Quantum free energy of a tilted sextic well at T = 1

With ħ and Boltzmann's constant 1, H = p²/2 + V on the whole line, and V = (1/4)x⁶ + x. Bound F = −T ln Z, where Z = tr e^(−H/T).

Bounds are rounded outwards (lower ones down, upper ones up), and the gaps between them come from the printed numbers, unless stated otherwise.

Take a Gaussian state centred at −1/3 with variances 1/3 in x and 4/3 in p. By Wick, ⟨x⁶⟩ = 856/729, so ⟨H⟩ = 2/3 + 214/729 − 1/3 = 457/729. The variances' product is (n + ½)² = 4/9, and that Bose occupation n gives the entropy S = (n + 1)ln(n + 1) − n ln n ≈ 0.47847. Any state has ⟨H⟩ − TS ≥ F (Gibbs–Bogoliubov), so F ≤ 0.1485.

Oscillator states |n⟩ of frequency 2 about −1/3 have ⟨H⟩ ≈ 0.0781250n³ + 0.273438n² + 1.33565n + 0.315302, whose lowest values are 0.315, 2.003, 4.705, 8.893, 15.033. By Peierls's inequality their Boltzmann factors sum to at most Z, so all those with n ≤ 39 together give F ≤ 0.1350.

From below, V = (3/4)x² + x − 1/2 + P with P = ((1/4)x² + 1/2)(x² − 1)² ≥ 0. Dropping P lowers every level, and leaves a harmonic well with floor −5/6 at −2/3 and ω² = 3/2. The floor plus T ln(2 sinh(ω/2T)), about −0.83333 + 0.26447, gives F ≥ −0.5689.

Golden–Thompson, tr e^(A+B) ≤ tr e^A e^B, puts F above its classical value: Z ≤ √(T/2π) ∫e^(−V/T). The first factor is 0.39894, and interval arithmetic puts the integral at most 2.9806, so F ≥ −0.1732. Keeping ω²(x + 1/2)²/2 with the kinetic energy, for ω = 3/2, Mehler's kernel gives Z ≤ √(ω/(2π sinh(ω/T))) ∫exp((κ(x + 1/2)² − V)/T) with κ = ω²/2 − Tω tanh(ω/2T) ≈ 0.1723. The first factor is 0.33484, and with κ unrounded the integral is at most 3.210, so F ≥ −0.0722.

Jensen's inequality for paths about their centroid (Feynman–Hibbs) smears V with variance 1/(12T) = 1/12 into (1/4)x⁶ + (5/16)x⁴ + (5/64)x² + x + 5/2304. The same formula then bounds Z from below, with an integral of at least 2.4027, so F ≤ 0.0424. Binding paths to their centroid with frequency ω = 7/3 (Feynman–Kleinert) cuts the variance to v = (T/ω²)(u coth u − 1) ≈ 0.076635, where u = ω/2T, and adds T ln(sinh u/u) − ω²v/2 ≈ 0.00875. The potential is then about 0.25x⁶ + 0.2874x⁴ + 0.06607x² + x + 0.01044. Unrounded, it gives an integral of at least 2.4232, so F ≤ 0.0339.

Another split, picked for its gap in a larger basis, is V = (75/16)x² + x − 125/16 + P with P = ((1/4)x² + 5/4)(x² − 5/2)². Now keep P, and let Π project on the harmonic well's lowest states. The levels of ΠHΠ bound F from above. Replacing P by the smaller PΠ(ΠPΠ)⁻¹ΠP (Bazley–Fox) bounds it from below, and changes only finitely many harmonic levels, so the rest sum exactly. Gaps are relative to the estimated mean energy above V's minimum, Δ ≈ 1.35.
states | F ≥ | F ≤ | gap/Δ | time
2 | −1.065 | 0.445 | 112% | <0.01 s
4 | 0.001 | 0.060 | 4.4% | <0.01 s
6 | 0.0184 | 0.0281 | 0.72% | <0.01 s
8 | 0.0209 | 0.0227 | 0.13% | <0.01 s
12 | 0.021284 | 0.021348 | 0.0047% | <0.01 s
16 | 0.0212982 | 0.0213029 | 0.00035% | <0.01 s
24 | 0.0212996 | 0.0212997 | 7.4×10⁻⁶% | <0.01 s
With 8 states the first levels lie in [0.2294, 0.2303], [1.831, 1.833], [3.81, 3.85], [6.27, 6.32], [9.03, 9.33]. With the first split, 12 states would leave an unrounded gap of 0.43% of Δ. That split's harmonic bound beats the first row's lower bound.

These are the bounds on F over a range of temperatures, with each simple method's parameters chosen anew.
T | harmonic: F ≥ | classical: F ≥ | Mehler: F ≥ | 24 states | Gaussian: F ≤ | Peierls: F ≤ | Hibbs: F ≤ | Kleinert: F ≤
4 | −4.913 | −3.518 | −3.466 | [−3.415, −3.414] | −2.945 | −3.139 | −3.412 | −3.413
2 | −1.676 | −0.942 | −0.873 | [−0.806, −0.805] | −0.561 | −0.628 | −0.799 | −0.801
1 | −0.569 | −0.174 | −0.073 | [0.021, 0.022] | 0.149 | 0.135 | 0.043 | 0.034
1/2 | −0.267 | −0.093 | 0.075 | [0.209, 0.210] | 0.284 | 0.284 | 0.283 | 0.240
1/4 | −0.221 | −0.238 | 0.033 | [0.229, 0.230] | 0.292 | 0.293 | 0.488 | 0.280